13 particles with the Yukawa repulsion exp(−2r)/r in a periodic 3D cell

13 identical classical particles lie in a periodic cell of volume 13, which is a cube. They and their images interact by v(r) = exp(−2r)/r. Enclose e₀, the least value of the energy per particle e.

Bounds, including those on the frustration, are rounded outwards (lower ones down, upper ones up). Gaps come from the printed bounds.

The edges are 2.351, 2.351, 2.351, and the wave exp(2πik·x) with indices (n₁ n₂ n₃) has k² = q/5.529, where q = n₁² + n₂² + n₃². Take Ewald's split v = s + w with s = ∫ exp(−τr²) exp(−1/τ) dτ/√(πτ) over τ > π, and let a hat denote the Fourier transform. Then e = b + ½ Σ s(r) + ½ Σ m ŵ(k). The first sum is over a particle's partners and images, averaged over particles, and the second over k ≠ 0, with m = |Σ exp(2πik·x)|²/169. The constant is b = [ŵ(0) − w(0)]/2 = 0.84012. Both sums are nonnegative, so e₀ ≥ 0.8401.

A Bravais lattice fits if its reciprocal basis has integer indices with determinant ±13. The best found are:
basis | q | first three r (partners) | ½ Σ s | ½ Σ m ŵ | e, at most
(1 0 2) (1 2 −1) (2 −1 −1) | 5, 6, 6 | 0.974 (2), 0.991 (2), 1.07 (2) | 0.02904 | 0.02814 | 0.8974
(1 0 2) (2 −1 0) (2 2 −1) | 5, 5, 9 | 0.829 (2), 1.158 (2), 1.213 (2) | 0.04276 | 0.03487 | 0.9178
(1 −1 −1) (2 −1 2) (2 2 1) | 3, 9, 9 | 0.922 (6), 1.458 (6), 1.597 (6) | 0.0532 | 0.0692 | 0.9626
(1 −1 −1) (1 0 2) (2 3 0) | 3, 5, 13 | 0.677 (2), 1.115 (2), 1.172 (2) | 0.113 | 0.086 | 1.040
The best of 304 numerical descents is lower by 0.0075. A particle's nearest partners average 0.62 at 0.95–0.96, 4.77 at 1.01–1.08, 0.31 at 1.09, 0.46 at 1.10–1.11, 1.08 at 1.13 and 0.31 at 1.18, and its verified energy gives e₀ ≤ 0.8899.

Following Delsarte and Yudin, move a function g(x) = Σ g_k cos(2πk·x)/13 from the first sum to the second. Both stay nonnegative if g lies below s summed over images and g_k ≥ −ŵ(k), and the bound rises by [g₀ − g(0)]/2. Linear programs find g, and Taylor bounds on boxes prove the inequality. Gaps are relative to the 0.0498 between b and the upper bound. Unused waves have g_k = 0, so their ½ Σ m ŵ is dropped, which is listed for the best trial on the same scale. The relaxed (dual) optimum can give an unused wave an impossible m ≤ −0.002, and the first with k² < 5.5 is named.
q up to | waves | lower bound | gap | dropped | violated | seconds
2 | 18 | 0.8492 | 82% | 49% | m(1 1 1) = −0.38 | 0.1
4 | 32 | 0.8600 | 60% | 48% | m(2 1 0) = −0.018 | 0.2
6 | 80 | 0.8735 | 33% | 6.7% | m(3 1 1) = −0.19 | 0.1
13 | 202 | 0.8827 | 14% | 0.13% | m(3 2 1) = −0.056 | 0.3
20 | 388 | 0.8830 | 14% | under 0.1% | m(5 1 0) = −0.071 | 0.6
27 | 618 | 0.8830 | 14% | under 0.1% | – | 0.7
So 0.8830 ≤ e₀ ≤ 0.8899.

Some waves of the best certificate, with m averaged over those related by symmetry (uncertified; 0 means zero within the solvers' tolerance):
indices | number | q | k | ŵ | ŵ + g_k | m, relaxed | m, trial
(1 0 0) | 6 | 1 | 0.425 | 0.465 | 0.477 | 0 | 3×10⁻⁶
(1 1 0) | 12 | 2 | 0.601 | 0.160 | 0.153 | 0 | 0.0001
(1 1 1) | 8 | 3 | 0.737 | 0.0654 | 0.0518 | 0 | 0.00084
(2 0 0) | 6 | 4 | 0.851 | 0.0289 | 0.0161 | 0 | 0.0018
(2 1 0) | 24 | 5 | 0.951 | 0.0134 | 0.0026 | 0 | 0.029
(2 1 1) | 24 | 6 | 1.042 | 0.00645 | 0 | 0.21 | 0.21
(2 2 0) | 12 | 8 | 1.203 | 0.00159 | 0 | 0.29 | 0.15
(2 2 1) | 24 | 9 | 1.276 | 0.000805 | 0 | 0.11 | 0.086
(3 0 0) | 6 | 9 | 1.276 | 0.000805 | 0 | 0.35 | 0.16
Over all waves, and from unrounded values, the trial's ½ Σ (ŵ + g_k) m is 36% of the gap, with 14% from (2 1 0), and its pairs' s − g is the rest.

The infinite fcc crystal has e = 0.88017. This cell provably frustrates it, by between 0.0028 and 0.0098 per particle.